Ising model on the square-octagon lattice, with J₁, J₂, J₃, W and h

The infinite square-octagon lattice consists of the integer points (x, y) with exactly one coordinate divisible by 3, with metric R² = x² + y². Each site has a spin σ = ±1, and H = Σ J σᵢσⱼ + Σ W σᵢσⱼσₖ − Σ h σᵢ, counting each pair once, with couplings labelled by symmetry class. W acts on every image of the right triangle (−1,0), (1,0), (0,1) (1 per site).

class | R² | example | pairs per site
1 | 1 | (1,0) to (2,0) | 1/2
2 | 2 | (1,0) to (0,1) | 1
3 | 4 | (−1,0) to (1,0) | 1/2

Bound the ground-state energy per site, E₀, for (J₁, J₂, J₃, W, h) = (5, 3, 1, 1, 13), (−5, 1, 2, −1, 1) and (3, −1, −1, −1, 1).

With spatial averages M = ⟨σ⟩, C = ⟨σᵢσⱼ⟩ and T = ⟨σᵢσⱼσₖ⟩, the energy per site is E = (1/2)J₁C₁ + J₂C₂ + (1/2)J₃C₃ + WT − hM. An inequality that holds in every state of a small cluster can be averaged over all the cluster's symmetry images. That makes it a linear constraint on these moments in any configuration, periodic or not. Below, a, b, c, … are the values on a cluster's sites, in order, and brackets give the classes of their pairs. Each step adds a constraint that the last optimum violates, and minimizes E again. The steps were picked from a wider search, with the final certificate known.

For (5, 3, 1, 1, 13), E = −13M + (5/2)C₁ + 3C₂ + (1/2)C₃ + T. Term by term, E ≥ −20 at the moments (M, C₁, C₂, C₃, T) = (1, −1, −1, −1, −1).
On the pair a (1,0), b (0,1) [in class 2], L₁ = ⟨(1−a)(1−b)⟩ = 1 − 2M + C₂ ≥ 0. It was −2 at the last optimum; now linear programming gives E ≥ −14 at (1, −1, 1, −1, −1).
On (1,0), (2,0) [in class 1], L₂ = ⟨(1−a)(1−b)⟩ = 1 − 2M + C₁ ≥ 0. It was −2; now E ≥ −9 at (1, 1, 1, −1, −1).
On (−1,0), (1,0) [in class 3], L₃ = ⟨(1−a)(1−b)⟩ = 1 − 2M + C₃ ≥ 0. It was −2; now E ≥ −8 at (1, 1, 1, 1, −1).
On the right triangle a (−1,0), b (1,0), c (0,1) [ab in class 3; abc in T], ⟨(1−a)(1+b)(1−c) + (1+a)(1−b)(1−c)⟩ = 2 − 2M − 2C₃ + 2T, so L₄ = 1 − M − C₃ + T ≥ 0. It was −2; now E ≥ −22/3 at (1/3, −1/3, −1/3, −1/3, −1).
On the square a (0,−1), b (−1,0), c (1,0), d (0,1) [ab, ac, bd, cd in class 2; ad, bc in 3], ⟨(a+b+c+d−1)²⟩ = 5 − 8M + 8C₂ + 4C₃ ≥ 1, as the sum is odd, so L₅ = 1 − 2M + 2C₂ + C₃ ≥ 0. It was −2/3; now E ≥ −7 at (1/2, 0, 0, 0, −1/2).
The certificate is E + 7 = 2L₁ + (5/2)L₂ + L₃ + L₄ + (1/2)L₅, in which no term is negative. From above, a search of periodic cells suggests σ = −1 only where x ≡ 1 mod 3 (4-site cell). Per cell 1 of 2, 2 of 4 and 1 of 2 pairs are antiparallel, which matches the optimum, so E₀ = −7.
Relative to the ordering energy (a uniformly random configuration’s energy minus this one’s), 7, the gap went 186%, 100%, 29%, 14%, 4.8%, 0, and dropping one constraint reopens it to 29% (L₁), 57% (L₂), 29% (L₃), 14% (L₄) or 4.8% (L₅). For general couplings the multipliers are (h − J₁ − J₃ − 3W)/2 on L₁, J₁/2 on L₂, (J₃ + W + h − J₁ − 2J₂)/4 on L₃, W on L₄ and (J₁ + 2J₂ + J₃ + 3W − h)/4 on L₅. Varying h alone, the proof holds for 9 ≤ h ≤ 15. Below 9 the structure is beaten by σ = −1 only where 3x + y ≡ 0, 1, 5 mod 6 (8-site cell), with moments (0, −1, −1, 1, 0). Above 15 it is beaten by σ = +1 everywhere, with moments (1, 1, 1, 1, 1).

For (−5, 1, 2, −1, 1), E = −M − (5/2)C₁ + C₂ + C₃ − T. With L₁ to L₅, E ≥ −9/2 at (0, 1, 0, −1, 1).
On (−1,0), (1,0), (0,1) [ac, bc in 2; ab in 3; abc in T], L₆ = ⟨(1−a)(1−b)(1−c)⟩ = 1 − 3M + 2C₂ + C₃ − T ≥ 0. It was −1, but (−1, 1, −1, −1, 1) still reaches −9/2.
On (−1,0), (1,0), (0,1) [ac, bc in 2; ab in 3], (a+b+c)² ≥ 1 gives L₇ = 1 + 2C₂ + C₃ ≥ 0. It was −2; now E ≥ −25/6 at (−1/3, 1, 0, −1, 1).
On the sites of L₆, L₈ = ⟨(1+a)(1+b)(1−c)⟩ = 1 + M − 2C₂ + C₃ − T ≥ 0. It was −4/3; now E ≥ −23/6 at (−1/3, 1, −1/3, −1/3, 1).
On the sites of L₅, ⟨(a+b+c+d+1)²⟩ = 5 + 8M + 8C₂ + 4C₃ ≥ 1, so L₉ = 1 + 2M + 2C₂ + C₃ ≥ 0. It was −2/3; now E ≥ −37/10 at (−1/5, 1, −1/5, −1/5, 1).
On the square a (0,−1), b (−1,0), c (1,0), d (0,1), add these lines, whose means follow the arrows:
  −(a + b + c + d) → −4M
  2(ab + ac + bd + cd) → 8C₂
  2(ad + bc) → 4C₃
  −3(abc + abd + acd + bcd) → −12T
Over 2⁴ states the least sum is −4, so L₁₀ = 1 − M + 2C₂ + C₃ − 3T ≥ 0. It was −12/5; now E ≥ −7/2 at (0, 1, 0, −1, 0).
The certificate is E + 7/2 = (1/4)L₆ + (1/4)L₁₀ + (5/2)(1 − C₁) + (1/2)(1 + C₃). Take σ = −1 only where x − y ≡ 1, 2 mod 6 (8-site cell). Per cell 0 of 4, 4 of 8 and 4 of 4 pairs are antiparallel, which matches the optimum, so E₀ = −7/2.
Relative to the ordering energy, 7/2, the gap went 29%, 29%, 19%, 9.5%, 5.7%, 0, and dropping one constraint reopens it to 5.7% (L₁₀). Dropping just L₆ costs nothing. The simpler choice of σ = +1 everywhere has moments (1, 1, 1, 1, 1), so the certificate's nonzero term is 1 + C₃ = 2, and it lies (1/2)·2 = 1 above the lower bound.

For (3, −1, −1, −1, 1), E = −M + (3/2)C₁ − C₂ − (1/2)C₃ − T. With L₁ to L₁₀, E ≥ −7/2 at (0, −1, 1/2, 1, 1).
On the sites of L₄, ⟨(1−a)(1+b)(1+c) + (1+a)(1−b)(1+c)⟩ = 2 + 2M − 2C₃ − 2T, so L₁₁ = 1 + M − C₃ − T ≥ 0. It was −1; now E ≥ −3 at (0, −1, 1, 1, 0).
The certificate is E + 3 = L₂ + (1/4)L₈ + (3/4)L₁₁ + (1/2)(1 + C₁) + (1/2)(1 − C₂). Take σ = −1 only where x + y ≡ 0 mod 2 (8-site cell). Per cell 4 of 4, 0 of 8 and 0 of 4 pairs are antiparallel, which matches the optimum, so E₀ = −3.
Relative to the ordering energy, 3, the gap went 17%, 0, and dropping one constraint reopens it to 67% (L₂), 17% (L₈) or 17% (L₁₁). As M = −(1/2)L₂ + (1/2)(1 + C₁), any configuration within ε of E₀ has −(1/2)ε ≤ M ≤ ε.

The searches whose results were kept took 0.4 s.